The mixture A₃B₃ in a one-dimensional trap, with contact forces

Three bosons A of mass 4 and three bosons B of mass 1 move in ℝ, each with p²/2m + ½mx² (ħ = ω = 1). A pair at distance r has V = −0.5δ(r) for AA, V = −0.5δ(r) for AB and V = 0.5δ(r) for BB. E is the ground-state energy.

Bounds, including those on the pairs' levels, are rounded outwards (lower ones down, upper ones up). The gap and percentages come from the printed numbers.

The total mass is 12 + 3 = 15. Post's identity makes H − 1/2 a sum of pair terms ½wp² + ½kr² + V, with k = mm′/15 and w = (m + m′)²/(15mm′). For gδ(r) the lowest level is η√(wk), where 2Γ(¾ − η/2)/Γ(¼ − η/2) = −γ and γ = g/(w³k)^¼.
pair | number | k | w | √(wk) | γ | η | level ≥
AA | 3 | 16/15 | 4/15 | 0.5333 | −1.32583 | −0.7685 | −0.4099
AB | 9 | 4/15 | 5/12 | 0.3333 | −1.34164 | −0.7914 | −0.2638
BB | 3 | 1/15 | 4/15 | 0.1333 | 2.652 | 1.1584 | 0.1544
So E ≥ 0.5 − 3 × 0.4099 − 9 × 0.2638 + 3 × 0.1544 = −2.6407.

The internal kinetic energy of A₃ and B₃ can be reshared, since any normalized mix of pᵢ − P/N, pⱼ − P′/N′ and two species' relative momentum is conjugate to r, with P and P′ their total momenta. A share s from N bosons of total mass M gives like pairs w = 4s/M, and n unlike pairs √w = Σ√(s(N − 1)²/Mn) + √((M + M′)²/15MM′n). A gives 0.814 (was 4/5) to AA and 0.186 (was 1/5) to AB; B gives 0.93 (was 4/5) to AB and 0.07 (was 1/5) to BB (20 ms to optimize).
pair | w, rounded down | √(wk) | γ | η | level ≥
AA | 0.814 × 1/3 ≥ 0.27133 | 0.53798 | −1.3087 | −0.74389 | −0.4002
AB | [√(0.186 × 1/27) + √(0.93 × 4/27) + √(5/108)]² ≥ 0.44802 | 0.34565 | −1.27059 | −0.69009 | −0.2386
BB | 0.07 × 4/3 ≥ 0.093333 | 0.07888 | 5.827 | 1.3220 | 0.1042
Now E ≥ 0.5 − 3 × 0.4002 − 9 × 0.2386 + 3 × 0.1042 = −2.5354.

From above take exp(−½Σar²), with a = 2.9 for AA, 0.61 for AB and −0.031 for BB. A pair has ⟨r²⟩ = (1/2)R and ⟨δ⟩ = 1/√(πR), where R is its resistance in a network of conductances a. Modes within A have stiffness 3 × 2.9 + 3 × 0.61 = 10.53 and within B have stiffness 3 × 0.61 − 3 × 0.031 = 1.737. Energies are rounded up.
pair | R | (1/4)a(1/m + 1/m′) | (1/4)kR | ⟨V⟩ | all such pairs
AA | 2/10.53 ≈ 0.18993 | 0.3625 | 0.0507 | −0.6472 | −0.7020
AB | (2/3)/10.53 + (2/3)/1.737 + 1/5.490 ≈ 0.6293 | 0.1907 | 0.0420 | −0.3556 | −1.1061
BB | 2/1.737 ≈ 1.1514 | −0.0155 | 0.0192 | 0.2629 | 0.7998
With the centre of mass, E ≤ −0.5083.

So −2.5354 ≤ E ≤ −0.5083. The gap 2.0271 is 34% of the trial state's Σ|⟨V⟩| = 5.93, and resharing closed 5% of Post's. Gaussians of the unrounded widths overshoot the reshared levels by totals of 0.4825 for AA, 0.9269 for AB and 0.5945 for BB, leaving 0.0232 for the trial state's extra kinetic energy and rounding. Attraction wins, as E is below the free 3. Without the trap this state has internal energy −1.596 or less, so some of the atoms bind by themselves.

Changing only AB gives:
V for AB | A's share to AB | Post | reshared | upper
0.5δ(r) | 0.03 | 2.651 | 2.822 | 4.042
−0.25δ(r) | 0.072 | −0.253 | −0.166 | 0.928
−δ(r) | 0.421 | −10.966 | −9.659 | −4.574